Ground-state phase diagram of the lattice gas on the square lattice

The infinite square lattice consists of the integer points (x, y), with metric R² = x² + y². Each site has an occupation n = 0 or 1, and H = Σ V nᵢnⱼ + Σ W nᵢnⱼnₖ − Σ μ nᵢ, counting each pair once, with couplings labelled by symmetry class. W acts on every image of the straight row (0,0), (1,0), (2,0) (2 per site).

class | R² | example | pairs per site
1 | 1 | (0,0) to (1,0) | 2
3 | 4 | (0,0) to (2,0) | 2

Bound the ground-state energy per site, E₀, for all real V₁, V₃, W and μ.

With spatial averages θ = ⟨n⟩, P = ⟨nᵢnⱼ⟩ and T = ⟨nᵢnⱼnₖ⟩, the energy per site is E = −μθ + 2V₁P₁ + 2V₃P₃ + 2WT. An inequality that holds in every state of a small cluster can be averaged over all the cluster's symmetry images. That makes it a linear constraint on these moments in any configuration, periodic or not. Below, a, b, c, … are the values on a cluster's sites, in order, and brackets give the classes of their pairs.

On the straight row a (0,0), b (1,0), c (2,0) [ac in class 3; abc in T], L₁ = ⟨ac(1−b)⟩ = P₃ − T ≥ 0.
On the straight row a (0,0), b (1,0), c (2,0) [ab, bc in class 1; abc in T], ⟨ab(1−c) + bc(1−a)⟩ = 2P₁ − 2T, so L₂ = P₁ − T ≥ 0.
On the sites of L₂, L₃ = ⟨b(1−a)(1−c)⟩ = θ − 2P₁ + T ≥ 0.
On (0,0), (1,0), (2,0) [ab, bc in class 1; ac in 3; abc in T], ⟨a(1−b)(1−c) + c(1−a)(1−b)⟩ = 2θ − 2P₁ − 2P₃ + 2T, so L₄ = θ − P₁ − P₃ + T ≥ 0.
On the sites of L₄, L₅ = ⟨(1−a)(1−b)(1−c)⟩ = 1 − 3θ + 2P₁ + P₃ − T ≥ 0.

These, with the obvious T ≥ 0, enclose a polytope with 6 vertices. As E is linear, its least value at a vertex bounds E₀ from below.

vertex | k with Lₖ = 0 | θ | P₁ | P₃ | T | E
I | 1, 2, 3, 4, 5 | 1 | 1 | 1 | 1 | 2V₁ + 2V₃ + 2W − μ
II | 1, 2, 3, 4 | 0 | 0 | 0 | 0 | 0
III | 2, 4, 5 | 1/2 | 0 | 1/2 | 0 | (2V₃ − μ)/2
IV | 3, 4, 5 | 2/3 | 1/3 | 1/3 | 0 | (2V₁ + 2V₃ − 2μ)/3
V | 1, 2, 5 | 1/3 | 0 | 0 | 0 | −μ/3
VI | 1, 3, 5 | 1/2 | 1/4 | 0 | 0 | (V₁ − μ)/2

Periodic structures realize these:
I: the full lattice.
II: the empty lattice.
III: particles only where x + y ≡ 0 mod 2 (2-site √2×√2 cell).
IV: vacancies only where x − y ≡ 0 mod 3 (3-site cell).
V: particles only where x − y ≡ 0 mod 3 (3-site cell).
VI: particles only where x − y ≡ 0, 1 mod 4 (4-site cell).

As all 6 are realized, the bound is always exact. A realized vertex is a ground state wherever no adjacent vertex (in brackets) is lower, for example:
IV: 4V₁ + 4V₃ + 6W ≥ μ (I), μ ≥ V₁ + V₃ (II), 2V₃ + μ ≥ 4V₁ (III), μ ≥ V₁ + 4V₃ (VI).
V: 3V₁ + 3V₃ + 3W ≥ μ (I), μ ≥ 0 (II), 6V₃ ≥ μ (III), 3V₁ ≥ μ (VI).
VI: 3V₁ + 4V₃ + 4W ≥ μ (I), μ ≥ V₁ (II), V₁ + 4V₃ ≥ μ (IV), μ ≥ 3V₁ (V).

The last table starts from the box in which each moment has its own range, and admits the Lₖ by cluster size. It counts the region's vertices and those that a structure realizes. The searches whose results were kept took 0.03 s, with candidate clusters and inequalities already listed.

inequalities | vertices | realized | relative volume
none | 16 | 2 | 288
up to 3 sites | 6 | 6 | 1.00